Flux 0 or π in the Hubbard model with exchange on a chain with four-rings, hexagons and six sites per cell

Spin-½ electrons move on an infinite one-dimensional lattice with sites A, B, C, D, E and F in each cell. Each cell's bonds, with the far end's cell offset in brackets, are of three types:
  α: A–F, B–D, C–A(1), D–E(1)
  β: B–C, E–F
  γ: B–F, C–E
Coordination numbers are 2 for A and D, and 3 for B, C, E and F.

  H = Σ_bonds [−t T_ij + J S_i·S_j] + Σ_sites U d_i,

with T_ij = Σ_σ (c†_iσ c_jσ + h.c.), n_i = n_i↑ + n_i↓, d_i = n_i↑ n_i↓ and S_i the spin at i. Here t = 1, J = 0.5 and U = 1. In a second model t has the opposite sign on E–F, in every cell. Which has the lower ground-state energy per site e, at n = 1/6, 1/3, 2/3, 5/6 and 1 electrons per site?

Bounds are rounded outwards (lower ones down, upper ones up). Gaps come from the printed numbers.

Only the product of signs around a ring matters. The mean diagonal element of the k-th power of the matrix −t_ij sums closed walks of k steps. For k = 2 to 6 it is 8/3, 0, 40/3, 0 and 242/3 in the first model, and 8/3, 0, 32/3, 0 and 134/3 in the second, so rings of four sites tell them apart.

Lower bounds come from Anderson's argument. In a symmetry-averaged state equivalent terms have equal means, so one cell of H − μ Σ n_i has the same mean as any cluster operator h with the same total coefficient for each type of term. That mean is at least the lowest level of h over all particle numbers. The equivalent sites are A ~ D and B ~ C ~ E ~ F. In the second model the symmetries may change signs of c, so within a type a hopping on a reversed bond counts with a minus sign. The coefficients are optimized on the sites A0 B0 E0 F0, and then on B0 C0 D0 E0 F0 A1 E1 F1, there with T_ij and S_i·S_j allowed on further pairs, in 5 s a point. Sites are named by position, so B1 is site B of cell 1. Upper bounds are from matrix-product states of bond dimension up to 56. The gap between the two is given relative to the energy that the upper bound gains over uncorrelated sites, filled at random so as to minimize just the on-site terms. These have energy 0.

For the first model at n = 2/3, with sites numbered from 1 as listed, the coefficients on four sites, at μ = −0.71, round to
  h = −4 T_14 − 2 T_34 − 2 T_24 + 2 S_1·S_4 + S_3·S_4 + S_2·S_4 + 2 d_1 − 0.04 d_2 − 0.04 d_3 + 4.08 d_4 + 1.42 n_1 + 0.02 n_2 + 0.01 n_3 + 2.81 n_4.
With 0, 1, 2, … electrons the lowest levels are about 0.00, −3.18, −6.266, −6.268, −6.270, −5.59, −4.63, 4.44, 14.52. The proved minimum gives e ≥ [−6.2705 − 0.71 × 4]/6 ≥ −1.519. A separate certificate, not shown, has less rounded coefficients, and its own minimum over all particle numbers gives −1.518.

The table's other lower bounds, including all those on 8 sites, come from separate certificates that are not shown. Unless stated otherwise, what follows uses the better lower bound in each row.
n | model | lower bound, 4 sites | lower bound, 8 sites | upper bound | gap
1/6 | first | −0.460 | −0.458 | −0.441 | 3.9%
1/6 | second | −0.460 | −0.372 | −0.364 | 2.2%
1/3 | first | −0.919 | −0.840 | −0.809 | 3.8%
1/3 | second | −0.919 | −0.738 | −0.704 | 4.8%
2/3 | first | −1.518 | −1.301 | −1.180 | 10%
2/3 | second | −1.518 | −1.328 | −1.280 | 3.8%
5/6 | first | −1.582 | −1.400 | −1.284 | 9.0%
5/6 | second | −1.582 | −1.421 | −1.305 | 8.9%
1 | first | −1.540 | −1.362 | −1.283 | 6.2%
1 | second | −1.540 | −1.412 | −1.278 | 10%

The second energy minus the first lies, at
  n = 1/6: between −0.372 + 0.441 = 0.069 and −0.364 + 0.458 = 0.094, so the first model is lower.
  n = 1/3: between −0.738 + 0.809 = 0.071 and −0.704 + 0.840 = 0.136, so the first model is lower.
  n = 2/3: between −1.328 + 1.180 = −0.148 and −1.280 + 1.301 = 0.021, so these bounds do not decide. The trial energies differ by −0.1.
  n = 5/6: between −1.421 + 1.284 = −0.137 and −1.305 + 1.400 = 0.095, so these bounds do not decide. The trial energies differ by −0.021.
  n = 1: between −1.412 + 1.283 = −0.129 and −1.278 + 1.362 = 0.084, so these bounds do not decide. The trial energies differ by 0.005.
The 4-site bound has no ring in it, so it cannot tell the models apart.